Bottom of the lowest band, from local energies, in a rectangular lattice with plane group p2mm

A particle in the infinite continuum has H = −∇² + V, where

V = −0.8 C₁ − 0.5 C₂ − 0.3 C₃
C₁ = cos y
C₂ = cos x cos y
C₃ = cos 2y

The coordinates are the phases bᵢ·r of the cell's reciprocal basis, so ∇² = ∂x² + 0.5∂y², with energies in units of ħ²b₁²/2m. Reciprocal vectors G = (h, j) have integer entries, and |G|² = h² + 0.5j². Bound the least energy E₀, which is measured from V's mean.

Bounds are rounded outwards (lower ones down, upper ones up). Percentages come from the printed numbers.

Term by term, V ≥ v = −(0.8×1 + 0.5×1 + 0.3×1) = −1.6. To improve on E₀ ≥ −1.6, write H = (∇ + ∇S)†·(∇ + ∇S) + ε, with S real and periodic. Here ε = V + ∇²S − |∇S|² is the local energy of exp(−S). The first term is nonnegative and annihilates exp(−S), so min ε ≤ E₀ ≤ max ε (Barta).

Build S from C₁, C₂ and C₃. Each symmetrized wave C below has −∇²C = tC, so its coefficient in ∇Cᵢ·∇Cⱼ is that in CᵢCⱼ times (tᵢ + tⱼ − t)/2.

wave | t | size at most
C₁ | 0.5 | 1
C₂ | 1.5 | 1
C₃ | 2 | 1
C₄ = cos x | 1 | 1
C₅ = cos x cos 2y | 3 | 1
C₆ = cos 2x | 4 | 1
C₇ = cos 3y | 4.5 | 1
C₈ = cos x cos 3y | 5.5 | 1
C₉ = cos 2x cos 2y | 6 | 1
C₁₀ = cos 4y | 8 | 1

C₁² = 1/2 + (1/2) C₃, so |∇C₁|² = 1/4 − (1/4) C₃
C₁C₂ = (1/2) C₄ + (1/2) C₅, so ∇C₁·∇C₂ = (1/4) C₄ − (1/4) C₅
C₁C₃ = (1/2) C₁ + (1/2) C₇, so ∇C₁·∇C₃ = (1/2) C₁ − (1/2) C₇
C₂² = 1/4 + (1/4) C₃ + (1/4) C₆ + (1/4) C₉, so |∇C₂|² = 3/8 + (1/8) C₃ − (1/8) C₆ − (3/8) C₉
C₂C₃ = (1/2) C₂ + (1/2) C₈, so ∇C₂·∇C₃ = (1/2) C₂ − (1/2) C₈
C₃² = 1/2 + (1/2) C₁₀, so |∇C₃|² = 1 − C₁₀

For S = s₁C₁ + s₂C₂ + s₃C₃, ε has mean −0.25 s₁² − 0.375 s₂² − s₃², and its terms include C₁ times −0.8 − 0.5 s₁ − s₁s₃, C₂ times −0.5 − 1.5 s₂ − s₂s₃ and C₃ times −0.3 − 2 s₃ + 0.25 s₁² − 0.125 s₂².

The coefficients −1.6, −1/3 and −0.15 would make ∇²S cancel V. Tuned for a term-by-term estimate, S = −1.1 C₁ − 0.21 C₂ gives
ε = −0.3190375 − 0.25 C₁ − 0.185 C₂ − 0.0030125 C₃ − 0.1155 C₄ + 0.1155 C₅ + 0.0055125 C₆ + 0.0165375 C₉.
The waves add up to at most 0.6911 in size, so E₀ ≥ −1.011.

Tuned for the true minimum, S = −1.1 C₁ − 0.29 C₂ + 0.02 C₃ gives
ε = −0.3344375 − 0.228 C₁ − 0.0592 C₂ − 0.0480125 C₃ − 0.1595 C₄ + 0.1595 C₅ + 0.0105125 C₆ − 0.022 C₇ − 0.0058 C₈ + 0.0315375 C₉ + 0.0004 C₁₀.
At (π/2, 0), ε ≈ −0.674, and subdivision proves −0.687 ≤ ε ≤ 0.03 everywhere.

Since min ε is concave in S, it can be maximized numerically, and then proved by subdivision. The listed waves join S in order of their terms' sizes in the last ε above. The shortfall is measured from the upper end of −0.5657689 ≤ E₀ ≤ −0.5657688, which Ritz's method and a Schur complement give in 499 fully symmetric functions (the ground state is positive, so it has that symmetry).

waves in S | rounded coefficients of C₁, C₂, C₃ | E₀ ≥ | relative shortfall | time
C₁, C₂ and C₃ | −1.1, −0.28, 0.02 | −0.681 | 20% | 35 ms
+ C₄, C₅ | −1.3, −0.17, 0.02 | −0.612 | 8.2% | 64 ms
+ C₆, C₇, C₉ | −1.3, −0.20, 0.01 | −0.582 | 2.9% | 47 ms
+ C₈, C₁₀ | −1.4, −0.23, 0.04 | −0.578 | 2.2% | 62 ms
+ 10 more from the previous row's ε | −1.4, −0.25, 0.07 | −0.5678 | 0.36% | 0.3 s
+ 20 more from the previous row's ε | −1.4, −0.26, 0.08 | −0.565849 | 0.014% | 4.1 s

The dual of the first row minimizes the energy over densities subject only to the uncertainty relation ⟨−∇²⟩ ≥ (1/16) ⟨C₁⟩²/⟨1/4 − (1/4) C₃⟩ and those for other mixtures of C₁, C₂ and C₃. These means are uncertified:

mean of | relaxed density | ground state
C₁ | 0.80 | 0.79
C₂ | 0.45 | 0.29
C₃ | 0.41 | 0.41
−∇² | 0.31 | 0.33

Second-order perturbation theory gives −0.8²×(1/2)/0.5 − 0.5²×(1/4)/1.5 − 0.3²×(1/2)/2 ≈ −0.7042, which is provably too low, by about 24% of |E₀|.